The anatomy of a DQG certificate for carbonyl sulfide (OCS) with O–C–S at 90°, (12e, 10o)

The model geometry is linear, with these bond lengths in Å: C–O 1.16; C–S 1.56. From there the angle O–C–S is set to 90°. H is the Coulomb Hamiltonian of 12 electrons in the 10 natural orbitals of a ¹A′ CASSCF/cc-pVDZ solution, with 9 inner orbitals (8 a′, 1 a″) kept full. This finite model is defined by its integrals in double precision, and its lower bounds say nothing about the continuum.

Orbitals (Cs labels; main atomic weights):
1 (a′): σ(C–O, C–S); O 2p 38%, C 2s 34%
2 (a″): π(C–S); S 3p 69%, C 2p 23%
3 (a′): σ(C–O, C–S); C 2p 36%, O 2p 29%, S 3p 28%
4 (a″): mixed π; O 2p 74%, S 3p 19%
5 (a′): in-plane π(C–O); C 2p 41%, O 2p 39%
6 (a′): in-plane π*(C–O, C–S); S 3p 56%, O 2p 19%
7 (a′): mixed; O 2p 38%, S 3p 36%
8 (a″): π*(C–O, C–S); C 2p 64%, O 2p 17%
9 (a′): σ*(C–O, C–S); C 2p 48%, S 3p 25%
10 (a′): σ*(C–O, C–S); C 2s 28%, C 2p 21%, S 3p 18%, non-valence 10%

The determinant Φ with occupations |2222220000⟩ lies at −510.0631 hartree. E is H's lowest singlet eigenvalue, in millihartree (mEh) from there, and −E will be called the correlation energy. Which spin and symmetry blocks of the D, Q and G conditions carry the lower bound, and which squares hold its slack?

Energy bounds are rounded outwards (lower ones down, upper ones up). The gaps and percentages that follow come from the printed numbers, except the channels' shares in Φ and Ψ, which are rounded to add up to 100%.

⟨H⟩ is linear in the one- and two-electron density matrices (the moments), so its minimum under conditions that every state obeys is a lower bound, here certified in interval arithmetic. The minimizing moments are called the optimum. With annihilators a, occupations n = a†a and their total N, ⟨B†B⟩ ≥ 0 for any linear combination B of monomials aa (D), a†a† (Q) or a†a (G). The moments are spin-invariant, and obey the sum rules ⟨X(N − 12)⟩ = ⟨XS_z⟩ = 0 for X = 1 or a†a. So the 12 electrons form 21 singlet and 45 triplet pairs, and the 8 holes 10 and 18. The singlet operators are P(p,q) = (a_p↑a_q↓ + a_q↑a_p↓)/√2, P(p,p) = a_p↑a_p↓ and C(p,q) = (a†_p↑a_q↑ + a†_p↓a_q↓)/√2, and the triplets are represented by R(p,q) = a_p↑a_q↑ and M(p,q) = a†_p↑a_q↓. Each condition thus splits into a singlet and a triplet channel, which are matrices with a row for each operator.

Full CI (7,028 ¹A′ functions) gives a state Ψ with the leading weights |2222220000⟩ 0.878, |2222202000⟩ 0.040, |2221121100⟩ 0.0089, |2222022000⟩ 0.0082, |2221211100⟩ 0.0070, |2220220200⟩ 0.0056 and occupations 1.986, 1.980, 1.976, 1.958, 1.955, 1.886, 0.152, 0.063, 0.025, 0.019. Ψ proves E ≤ −171.6 and is numerically exact, so a lower bound's gap to that is its own slack. DQG gives E ≥ −199.6 in 2.2 s, a gap of 28.0 mEh, or 16% of the correlation energy.

The multipliers found write H − L = Σ w B†B, with L the bound and w ≥ 0 in mEh, up to the sum rules and the spin average. So in Φ the squares add up to −L = 199.6 mEh. These are the largest, with the leading terms of each normalized B (all such details are uncertified).
block | terms of B that annihilate Φ | its other terms | w | ⟨B†B⟩ in Φ | product
G singlet A′ | 0.39 C(3,10) − 0.33 C(4,8) − 0.32 C(1,10) + … | −0.15 C(4,4) + 0.13 C(2,2) − 0.12 C(8,4) − 0.11 C(7,5) + 0.08 C(7,6) + … | 1867 | 0.045 | 84.0
G singlet A′ | 0.44 C(3,9) − 0.43 C(1,10) + 0.33 C(2,8) + … | −0.13 C(7,6) − 0.12 C(2,2) − 0.11 C(6,6) + 0.09 C(1,1) + 0.09 C(8,2) + … | 1133 | 0.039 | 44.2
Q singlet A′ | 0.48 P†(1,1) + 0.45 P†(5,5) + 0.36 P†(3,3) + … | 0.13 P†(7,7) + 0.09 P†(8,8) + 0.08 P†(9,9) + 0.03 P†(10,10) + … | 347 | 0.034 | 11.8
G singlet A′ | 0.35 C(5,7) + 0.34 C(4,8) − 0.29 C(9,10) + … | −0.18 C(3,3) + 0.13 C(4,4) − 0.11 C(1,1) + 0.09 C(5,5) − 0.08 C(7,6) + … | 384 | 0.021 | 8.06
That is 74% of the sum.

In Ψ they add up to the gap, and the bound would be exact if every B annihilated Ψ. These are the largest there.
block | terms of B that annihilate Φ | its other terms | w | ⟨B†B⟩ in Ψ | product
G singlet A′ | 0.39 C(3,10) − 0.33 C(4,8) − 0.32 C(1,10) + … | −0.15 C(4,4) + 0.13 C(2,2) − 0.12 C(8,4) − 0.11 C(7,5) + 0.08 C(7,6) + … | 1867 | 0.0012 | 2.24
G singlet A′ | 0.44 C(3,9) − 0.43 C(1,10) + 0.33 C(2,8) + … | −0.13 C(7,6) − 0.12 C(2,2) − 0.11 C(6,6) + 0.09 C(1,1) + 0.09 C(8,2) + … | 1133 | 0.0016 | 1.81
G singlet A′ | 0.45 C(1,10) − 0.33 C(10,10) + 0.30 C(5,9) + … | −0.14 C(1,1) − 0.13 C(3,3) + 0.12 C(6,6) + 0.09 C(4,4) + 0.07 C(5,5) + … | 358 | 0.0043 | 1.54
Q singlet A′ | 0.48 P†(1,1) + 0.45 P†(5,5) + 0.36 P†(3,3) + … | 0.13 P†(7,7) + 0.09 P†(8,8) + 0.08 P†(9,9) + 0.03 P†(10,10) + … | 347 | 0.0031 | 1.08
That is 24% of the sum.

Each channel's share of those two sums, over all its squares before rounding, and the bound without it:
channel | rows | in Φ | in Ψ | E ≥ without it | factor on the gap
D singlet | 55 | 4% | 6% | −203.6 | ×1.14
D triplet | 45 | < 1% | < 1% | −199.6 | ×1.00
Q singlet | 55 | 13% | 13% | −220.7 | ×1.75
Q triplet | 45 | 1% | 10% | −208.5 | ×1.32
G singlet | 100 | 75% | 53% | −1047 | ×31.3
G triplet | 100 | 7% | 18% | −211.2 | ×1.41

Without the G singlet, the optimum violates G, for example on orbitals 3 [σ(C–O, C–S)], 4 [mixed π], 8 [π*(C–O, C–S)] and 10 [σ*(C–O, C–S)]. Take B₁ = a†₈↑a₄↑, B₂ = a†₄↓a₈↓ and B₃ = a†₃↑a₁₀↑.
rounded mean of | Ψ | optimum
B₁†B₁ = n₄↑(1−n₈↑) = n₄↑ − n₄↑n₈↑ | 0.967 | 0.765
B₂†B₂ = (1−n₄↓)n₈↓ = n₈↓ − n₄↓n₈↓ | 0.020 | 0.151
B₃†B₃ = (1−n₃↑)n₁₀↑ = n₁₀↑ − n₃↑n₁₀↑ | 0.004 | 0.089
B₁†B₂ = a†₄↑a₈↑a†₄↓a₈↓ = a†₄↑a†₄↓a₈↓a₈↑ | −0.078 | −0.305
B₁†B₃ = a†₄↑a₈↑a†₃↑a₁₀↑ = −a†₃↑a†₄↑a₁₀↑a₈↑ | 0.023 | 0.193
B₂†B₃ = a†₈↓a₄↓a†₃↑a₁₀↑ = −a†₃↑a†₈↓a₁₀↑a₄↓ | −0.006 | 0.007
For B = B₁ + 2B₂ − 2B₃, the last column gives ⟨B†B⟩ = 0.765 + 4×0.151 + 4×0.089 − 4×0.305 − 4×0.193 − 8×0.007 = −0.323, against 0.707 in Ψ.

Without the Q singlet, the optimum violates Q, for example on orbitals 5 [in-plane π(C–O)], 6 [in-plane π*(C–O, C–S)] and 7 [mixed]. Take B₁ = a†₇↑a†₇↓, B₂ = a†₆↑a†₆↓ and B₃ = a†₅↑a†₅↓.
rounded mean of | Ψ | optimum
B₁†B₁ = (1−n₇↑)(1−n₇↓) = 1 − n₇↑ − n₇↓ + n₇↑n₇↓ | 0.905 | 0.827
B₂†B₂ = (1−n₆↑)(1−n₆↓) = 1 − n₆↑ − n₆↓ + n₆↑n₆↓ | 0.045 | 0.045
B₃†B₃ = (1−n₅↑)(1−n₅↓) = 1 − n₅↑ − n₅↓ + n₅↑n₅↓ | 0.010 | 0.004
B₁†B₂ = a₇↓a₇↑a†₆↑a†₆↓ = a†₆↑a†₆↓a₇↓a₇↑ | −0.193 | −0.237
B₁†B₃ = a₇↓a₇↑a†₅↑a†₅↓ = a†₅↑a†₅↓a₇↓a₇↑ | −0.089 | −0.134
B₂†B₃ = a₆↓a₆↑a†₅↑a†₅↓ = a†₅↑a†₅↓a₆↓a₆↑ | 0.019 | −0.030
For B = B₁ + 2B₂ + 2B₃, the last column gives ⟨B†B⟩ = 0.827 + 4×0.045 + 4×0.004 − 4×0.237 − 4×0.134 − 8×0.030 = −0.701, against 0.149 in Ψ.

Without the G triplet, the optimum violates G, for example on orbitals 1, 3 [σ(C–O, C–S)] and 9, 10 [σ*(C–O, C–S)]. Take B₁ = a†₁↑a₃↓, B₂ = a†₁₀↑a₉↓ and B₃ = a†₉↑a₁₀↓.
rounded mean of | Ψ | optimum
B₁†B₁ = (1−n₁↑)n₃↓ = n₃↓ − n₁↑n₃↓ | 0.0056 | 0.0051
B₂†B₂ = n₉↓(1−n₁₀↑) = n₉↓ − n₉↓n₁₀↑ | 0.0107 | 0.0051
B₃†B₃ = (1−n₉↑)n₁₀↓ = n₁₀↓ − n₉↑n₁₀↓ | 0.0079 | 0.0009
B₁†B₂ = a†₃↓a₁↑a†₁₀↑a₉↓ = a†₃↓a†₁₀↑a₉↓a₁↑ | 0.0027 | 0.0044
B₁†B₃ = a†₃↓a₁↑a†₉↑a₁₀↓ = a†₃↓a†₉↑a₁₀↓a₁↑ | 0.0013 | 0.0031
B₂†B₃ = a†₉↓a₁₀↑a†₉↑a₁₀↓ = −a†₉↑a†₉↓a₁₀↓a₁₀↑ | −0.0020 | −0.0028
For B = B₁ − B₂ − B₃, the last column gives ⟨B†B⟩ = 0.0051 + 0.0051 + 0.0009 − 2×0.0044 − 2×0.0031 − 2×0.0028 = −0.0095, against 0.0122 in Ψ.

Without the Q triplet, the optimum violates Q, for example on orbitals 2 [π(C–S)] and 6 [in-plane π*(C–O, C–S)]. For B = a†₂↑a†₆↑, B†B = (1−n₂↑)(1−n₆↑) = 1 − n₂↑ − n₆↑ + n₂↑n₆↑ has the mean 0.002 in Ψ, but −0.005 in that optimum.

Dropping a single symmetry block of G gives these lower bounds, and factors on the gap.
symmetry | rows | singlet | triplet
A′ | 58 | −1040 (×31.0) | −210.1 (×1.38)
A″ | 42 | −208.9 (×1.33) | −200.7 (×1.04)